Free energy of the Ising antiferromagnet on the edge-decorated diamond lattice

The infinite edge-decorated diamond lattice has sites A to F in each cell (x,y,z). The bonds are A–B, A–F(0,0,−1), B–C, B–D, B–E(−1,0,0), C–F(0,−1,0), D–F, E–F and their translates, where a bare letter means cell 0. Each site has a spin + or −, and δᵢⱼ is 1 for equal spins and 0 otherwise. The Boltzmann weight has a factor (1/5)^δᵢⱼ for each bond. Up to a shift of the energy's zero, that is H = −ΣJσᵢσⱼ with βJ = −0.805. Z sums these weights on a box of N sites with free boundaries. Bound p = lim (ln Z)/N, which is −βf per site.

Bounds are rounded outwards (lower ones down, upper ones up), and the gaps between them come from the printed numbers.

Give the states +, − independent probabilities (1/25, 24/25) on A, C, D and E; (281/282, 1/282) on B and F. By Gibbs–Bogoliubov, p is at least any state's entropy plus its mean log weight, here 0.1198 + 0.0577 ln(1/5), so p ≥ 0.0269.

Order the sites by z, then y, then x, then letter, and write the weight as a product of one factor W per site, which depends on that site and on a few earlier ones, its shield. Summing over the last site turns its W into a number R(shield), and so on backwards, so each site multiplies Z by between min R and max R. Moving a positive factor from some sites in one W to their translates in another leaves p unchanged, and can make R more even. Each site is numbered 0, and its shield 1, 2, … is the first k of its list, but always includes those before the semicolon, with which it interacts.
A: F(0,0,−1); E(−1,0,0), F(0,−1,0), F(1,−1,0), F(0,1,−1), F(1,0,−1), F(−1,0,0), F(1,1,−1), F(2,−1,0), F(0,2,−1)
B: A, E(−1,0,0); F(0,−1,0), F(1,−1,0), F(0,1,−1), F(1,0,−1), F(−1,0,0), F(1,1,−1), F(2,−1,0), F(0,2,−1)
C: B, F(0,−1,0);
D: B; F(1,−1,0), F(0,1,−1), F(1,0,−1), F(−1,0,0), F(1,1,−1), F(2,−1,0), F(0,2,−1), F(−1,2,−1), F(0,−1,0)
E: D, F(1,−1,0), F(1,0,−1), F(0,1,−1), F(1,1,−1), F(2,−1,0), F(2,0,−1), F(−1,0,0), F(0,2,−1), F(−1,2,−1)
F: E, D; F(0,1,−1), F(−1,0,0), F(1,−1,0), F(0,2,−1), F(1,1,−1), F(−1,2,−1), F(0,−1,0), F(−1,1,−1)
Shield states are listed up to reversing all spins.

With nothing moved, only the sites that interact with site 0 matter.
A: W = (1/5)^δ₀₁, and R = 1/5 + 1 = 6/5 always.
B: W = (1/5)^(δ₀₁ + δ₀₂), so R(++) = 1/25 + 1 = 26/25, R(+−) = 2×1/5 = 2/5.
C: W = (1/5)^(δ₀₁ + δ₀₂), so R(++) = 1/25 + 1 = 26/25, R(+−) = 2×1/5 = 2/5.
D: W = (1/5)^δ₀₁, and R = 1/5 + 1 = 6/5 always.
E: W = 1, and R = 2 always.
F: W = (1/5)^(δ₀₁ + δ₀₂), so R(++) = 1/25 + 1 = 26/25, R(+−) = 2×1/5 = 2/5.
Hence 6/5 × 2/5 × 2/5 × 6/5 × 2 × 2/5 ≤ e^(6p) ≤ 6/5 × 26/25 × 26/25 × 6/5 × 2 × 26/25, and −0.282 ≤ p ≤ 0.196.

At k = 1, move factors from 1,2 of F to 0,1 of E.
A: W = (1/5)^δ₀₁, and R = 1/5 + 1 = 6/5 always.
B: W = (1/5)^(δ₀₁ + δ₀₂), so R(++) = 1/25 + 1 = 26/25, R(+−) = 2×1/5 = 2/5.
C: W = (1/5)^(δ₀₁ + δ₀₂), so R(++) = 1/25 + 1 = 26/25, R(+−) = 2×1/5 = 2/5.
D: W = (1/5)^δ₀₁, and R = 1/5 + 1 = 6/5 always.
E: W = (5/2)^δ₀₁, and R = 5/2 + 1 = 7/2 always.
F: W = (1/5)^(δ₀₁ + δ₀₂) · (2/5)^δ₁₂, so R(++) = 2/125 + 2/5 = 52/125, R(+−) = 2×1/5 = 2/5.
Hence 6/5 × 2/5 × 2/5 × 6/5 × 7/2 × 2/5 ≤ e^(6p) ≤ 6/5 × 26/25 × 26/25 × 6/5 × 7/2 × 52/125, and −0.189 ≤ p ≤ 0.137.

At k = 3, move factors from 1,2 of A to 3,0 of E; 2,3 of A to 0,2 of E; 1,3 of A to 3,0 of F; 1,2 of B to 0,2 of A; 1,3 of B to 0,3 of A; 2,3 of B to 0,2 of E; 1,2 of C to 0,3 of B; 2,3 of E to 0,3 of F and 1,2 of F to 0,1 of E.
A: W = (1/5)^δ₀₁ · (12/7)^δ₁₂ · (10/9)^δ₂₃ · (10/13)^δ₁₃ · (12/5)^δ₀₂ · (9/14)^δ₀₃, so R(+++) = 0.452 + 1.465 = 1.917, R(++−) = 0.823 + 1.102 = 1.925, R(+−+) = 0.099 + 1.846 = 1.945, R(+−−) = 0.2222 + 1.7143 ≈ 1.937.
B: W = (1/5)^(δ₀₁ + δ₀₂) · (5/12)^δ₁₂ · (14/9)^(δ₁₃ + δ₂₃) · (13/5)^δ₀₃, so R(+++) = 0.105 + 1.008 = 1.113, R(++−) = 0.017 + 1.083 = 1.100, R(+−+) = R(+−−) = 0.809 + 0.311 = 1.120.
C: W = (1/5)^(δ₀₁ + δ₀₂) · (5/13)^δ₁₂, and R = 1/65 + 5/13 = 2/5 always.
D: W = (1/5)^δ₀₁, and R = 1/5 + 1 = 6/5 always.
E: W = (7/12)^δ₀₃ · (9/10)^δ₀₂ · (9/14)^δ₀₂ · (12/11)^δ₂₃ · (12/5)^δ₀₁, so R(+++) = 0.884 + 1.091 = 1.975, R(++−) = 1.389 + 0.583 = 1.972, R(+−+) = 1.400 + 0.579 = 1.979, R(+−−) = 2.618 + 0.368 = 2.986.
F: W = (1/5)^(δ₀₁ + δ₀₂) · (13/10)^δ₀₃ · (11/12)^δ₀₃ · (5/12)^δ₁₂, so R(+++) = 0.01986 + 0.41667 ≈ 0.4365, R(++−) = 0.0167 + 0.4965 = 0.5132, R(+−+) = R(+−−) = 0.2383 + 0.2000 = 0.4383.
Hence, rounding outwards, 1.917 × 1.100 × 2/5 × 6/5 × 1.971 × 0.4365 ≤ e^(6p) ≤ 1.946 × 1.120 × 2/5 × 6/5 × 2.987 × 0.5132, and −0.024 ≤ p ≤ 0.079.

Next, arbitrary moved factors are optimized for each side separately, the lower one by a local search. The upper bound is then the Markov entropy decomposition, which replaces the entropy per site by that of a site given its shield. Gaps are relative to Δ = p + 0.3798, the gain over uniformly random states, which is 0.418 at the midpoint of the best bounds.
k | shield states | p ≥ | p ≤ | gap/Δ | time
0 | 9 | 0.032 | 0.196 | 39% | 0.1 s
1 | 9 | 0.033 | 0.135 | 24% | 0.1 s
2 | 12 | 0.034 | 0.117 | 20% | 0.1 s
3 | 22 | 0.036 | 0.063 | 6.5% | 0.2 s
4 | 42 | 0.036 | 0.053 | 4.1% | 0.2 s
6 | 162 | 0.0362 | 0.0456 | 2.2% | 0.4 s
8 | 642 | 0.0362 | 0.0416 | 1.3% | 2 s
10 | 2,562 | 0.0362 | 0.0395 | 0.79% | 35 s

The table's best lower bound uses factors that break the symmetry as the product state does. The symmetric ones found give only 0.003. The Bethe approximation, 0.0363, is not excluded by the bounds. At k = 6, the upper bound is 0.196 with nothing moved, no better with one-site factors, 0.0461 with pairs, no better with triples and 0.0456 with four-site factors, as with all factors.

The local distribution that attains the k = 10 upper bound has, uncertified, ⟨δᵢⱼ⟩ = 0.086, against 0.043 in the product state. With the weight (1/5)^(δᵢⱼ) changed to w^(δᵢⱼ), the bounds on p are these.
w | product state ≥ | k = 6 ≥ | k = 6 ≤
1/15 | 0.002 | 0.00303 | 0.00325
1/8 | 0.010 | 0.0112 | 0.0136
1/6 | 0.018 | 0.0223 | 0.0281
1/5 | 0.026 | 0.0362 | 0.0456
1/4 | 0.042 | 0.067 | 0.082
1/3 | 0.080 | 0.1504 | 0.1561
1/2 | 0.231 | 0.30946 | 0.30973